The best shape of cluster for the t–J model on a branched chain with three sites per cell at n = 1/3

Spin-½ electrons move on an infinite one-dimensional lattice with sites A, B and C in each cell, and the operators c are projected so that no site is doubly occupied. Each cell's bonds, with the far end's cell offset in brackets, are of two types:
  α: A–C, B–C
  β: C–C(1)
Coordination numbers are 1 for A and B, and 4 for C.

  H = Σ_bonds [−t T_ij + J(S_i·S_j − (1/4) n_i n_j)],

with T_ij = Σ_σ (c†_iσ c_jσ + h.c.), n_i = n_i↑ + n_i↓ and S_i the spin at i. Here t = 1 and J = 0.4. There are n = 1/3 electrons per site, or 1 per cell, and e is the ground-state energy per site.

Which of these clusters of six sites gives the highest lower bound on e? Sites are named by position, so B1 is site B of cell 1.
  (a) A0 C0 C1 C2 C3 C4
  (b) C0 C1 A2 C2 C3 C4
  (c) A0 C0 C1 A2 C2 C3
  (d) C0 A1 C1 A2 C2 C3
  (e) C0 A1 B1 C1 C2 C3
  (f) A0 C0 A1 C1 A2 C2
  (g) A0 B0 C0 A1 C1 C2
  (h) A0 C0 A1 B1 C1 C2
  (i) A0 B0 C0 A1 B1 C1

Bounds are rounded outwards (lower ones down, upper ones up), and a tiny safety margin can shift even round values. Gaps come from the printed numbers.

Averaging a ground state over the lattice's symmetries keeps its energy and gives equivalent terms equal means. The equivalent sites are A ~ B. So if a cluster operator h has the same total coefficient, for each type of term, as one cell of H − μ Σ n_i, then 3e − μ = ⟨h⟩, which is at least the lowest level λ of h over all sectors of particle number and Sᶻ. Each bound has its own best μ, and a cluster's means refer to a mixture of the lowest states of h with the right density. A cell has two α bonds and one β bond, so with the sites numbered as listed, equal weights are:
cluster | bonds | shape | weight of a bond (α, β) | of a site (A, C)
(a) | α 12, β 23 34 45 56 | path | 2, 1/4 | 2, 1/5
(b) | α 34, β 12 24 45 56 | tree | 2, 1/4 | 2, 1/5
(c) | α 12 45, β 23 35 56 | tree | 1, 1/3 | 1, 1/4
(d) | α 23 45, β 13 35 56 | tree | 1, 1/3 | 1, 1/4
(e) | α 24 34, β 14 45 56 | tree | 1, 1/3 | 1, 1/4
(f) | α 12 34 56, β 24 46 | tree | 2/3, 1/2 | 2/3, 1/3
(g) | α 13 23 45, β 35 56 | tree | 2/3, 1/2 | 2/3, 1/3
(h) | α 12 35 45, β 25 56 | tree | 2/3, 1/2 | 2/3, 1/3
(i) | α 13 23 46 56, β 36 | tree | 1/2, 1 | 1/2, 1/2

Upper bounds come from trial states. Uncorrelated sites, filled at random, have energy −1/90. A Fermi sea with one fixed spin direction on each site (a net spin of 0.17 per site) gives e ≤ −0.5257. Matrix-product states of bond dimension 16, 40 and 100 give e ≤ −0.5626, −0.5634 and −0.5635. A gap is the distance from a lower bound to −0.5635, relative to the energy −1/90 + 0.5635 ≈ 0.5524 gained over the uncorrelated sites.

Each bound is at its best μ. N lists the particle numbers in one optimal mixture, with uncertified probabilities.
cluster | equal weights | optimized weights | gap | N | seconds
(a) | −0.7774 | −0.6889 | 23% | 2 (0.22), 3 (0.78) | 0.3
(b) | −0.7576 | −0.6647 | 18% | 2 (0.16), 3 (0.84) | 0.2
(c) | −0.7103 | −0.6611 | 18% | 2 (0.44), 3 (0.56) | 0.2
(d) | −0.7129 | −0.6417 | 14% | 2 (0.46), 3 (0.54) | 0.1
(e) | −0.6532 | −0.6147 | 9.3% | 2 (0.48), 3 (0.52) | 0.2
(f) | −0.6452 | −0.6413 | 14% | 2 (0.74), 3 (0.26) | 0.1
(g) | −0.6491 | −0.6230 | 11% | 2 (0.74), 3 (0.26) | 0.2
(h) | −0.6424 | −0.6112 | 8.6% | 2 (0.75), 3 (0.25) | 0.2
(i) | −0.6318 | −0.6318 | 12% | 2 | <0.1

Cluster (h) is best after optimization, while with equal weights (i) is best. Reweighting helps (b) most, by 0.0929.

The weights of (a), at μ = −1.08, round to
  h = −2 T_12 − 0.69 T_23 − 0.2 T_34 − 0.09 T_45 − 0.02 T_56 + 0.8 S_1·S_2 + 0.06 S_2·S_3 + 0.15 S_3·S_4 + 0.12 S_4·S_5 + 0.07 S_5·S_6 − 0.2 n_1 n_2 − 0.18 n_2 n_3 + 0.04 n_3 n_4 + 0.02 n_4 n_5 + 0.02 n_5 n_6 + 2.16 n_1 + 1.08 n_2 − 0.1 n_3 + 0.09 n_4 + 0.01 n_6.
With 0, 1, 2, … electrons the lowest levels are about 0.00, −0.88, −0.986, −0.987, −0.971, −0.72, 2.16. The proved minimum gives e ≥ [−0.9868 − 1.08]/3 ≥ −0.6890. A separate certificate, not shown, has less rounded coefficients, and its own minimum over all particle numbers gives −0.6889.

The weights of (e), at μ = −0.65, round to
  h = −2(T_24 + T_34)/2 − 0.39 T_14 − 0.47 T_45 − 0.14 T_56 + 0.8(S_2·S_4 + S_3·S_4)/2 − 0.04 S_1·S_4 + 0.16 S_4·S_5 + 0.28 S_5·S_6 − 0.2(n_2 n_4 + n_3 n_4)/2 − 0.04 n_1 n_4 − 0.02 n_4 n_5 − 0.04 n_5 n_6 + 1.3(n_2 + n_3)/2 − 0.04 n_1 + 0.52 n_4 + 0.11 n_5 + 0.06 n_6.
The levels are about 0.00, −1.03, −1.193, −1.195, −1.12, −0.63, 1.02. The proved minimum gives e ≥ [−1.1950 − 0.65]/3 = −0.6150. A separate certificate with less rounded coefficients gives −0.6147.

For (h), at μ = −0.49, h is the sum over rows of the coefficient times the average of the operators.
operators | equal share | mean at equal shares (uncertified) | optimized coefficient, rounded
T_ij on α bonds, total −2:
  T_12 | 1/3 | 0.86 | −0.66
  T_35, T_45 | 2/3 | 0.60 | −1.34
T_ij on β bonds, total −1:
  T_25 | 1/2 | 0.39 | −0.6
  T_56 | 1/2 | 0.53 | −0.4
S_i·S_j on α bonds, total 0.8:
  S_1·S_2 | 1/3 | −0.01 | 1.26
  S_3·S_5, S_4·S_5 | 2/3 | −0.03 | −0.46
n_i n_j on α bonds, total −0.2:
  n_1 n_2 | 1/3 | 0.02 | −0.24
  n_3 n_5, n_4 n_5 | 2/3 | 0.05 | 0.04
S_i·S_j on β bonds, total 0.4:
  S_2·S_5 | 1/2 | −0.17 | 0.21
  S_5·S_6 | 1/2 | −0.05 | 0.19
n_i n_j on β bonds, total −0.1:
  n_2 n_5 | 1/2 | 0.27 | −0.14
  n_5 n_6 | 1/2 | 0.07 | 0.04
n_i on A and B, total 0.98:
  n_1 | 1/3 | 0.38 | 0.7
  n_3, n_4 | 2/3 | 0.23 | 0.28
n_i on C, total 0.49:
  n_2 | 1/3 | 0.55 | 0.39
  n_5 | 1/3 | 0.54 | 0.2
  n_6 | 1/3 | 0.23 | −0.1
The levels are about 0.00, −1.04, −1.343, −1.346, −1.29, −1.10, 0.01. The proved minimum gives e ≥ [−1.3458 − 0.49]/3 ≥ −0.6120. A separate certificate with less rounded coefficients gives −0.6112. Equal weights let ⟨n_2⟩ exceed ⟨n_6⟩ by 0.32, and the optimum brings both to about 0.50.

The gap 0.0477 of (h) splits among the terms of H by the difference of their uncertified means:
term | coefficient per site | mean in the bound | in the best trial state | part of the gap
T_ij on α bonds | −2/3 | 0.6067 | 0.6204 | −0.0091
T_ij on β bonds | −1/3 | 0.5140 | 0.3625 | 0.0505
S_i·S_j on α bonds | 4/15 | −0.0321 | −0.0213 | 0.0029
n_i n_j on α bonds | −1/15 | 0.0448 | 0.0364 | 0.0006
S_i·S_j on β bonds | 2/15 | −0.1263 | −0.0946 | 0.0042
n_i n_j on β bonds | −1/30 | 0.2080 | 0.2508 | −0.0014

Two shapes can share H, each adding its own λ. Pairing (h) with (a), (b), (c), (d), (e), (f), (g) or (i) gains nothing at this precision.

Result: −0.6112 ≤ e ≤ −0.5635, a gap of 8.6%. The lower bound comes from the separate certificate for cluster (h). The best mean-field energy found, −0.5257, is too high by 0.0378 to 0.0855.

With J tripled, the optimized bounds become (a) −0.7383, (b) −0.7226, (c) −0.7217, (d) −0.7062, (e) −0.6921, (f) −0.7102, (g) −0.6990, (h) −0.6908 and (i) −0.7314, so the lead is unchanged.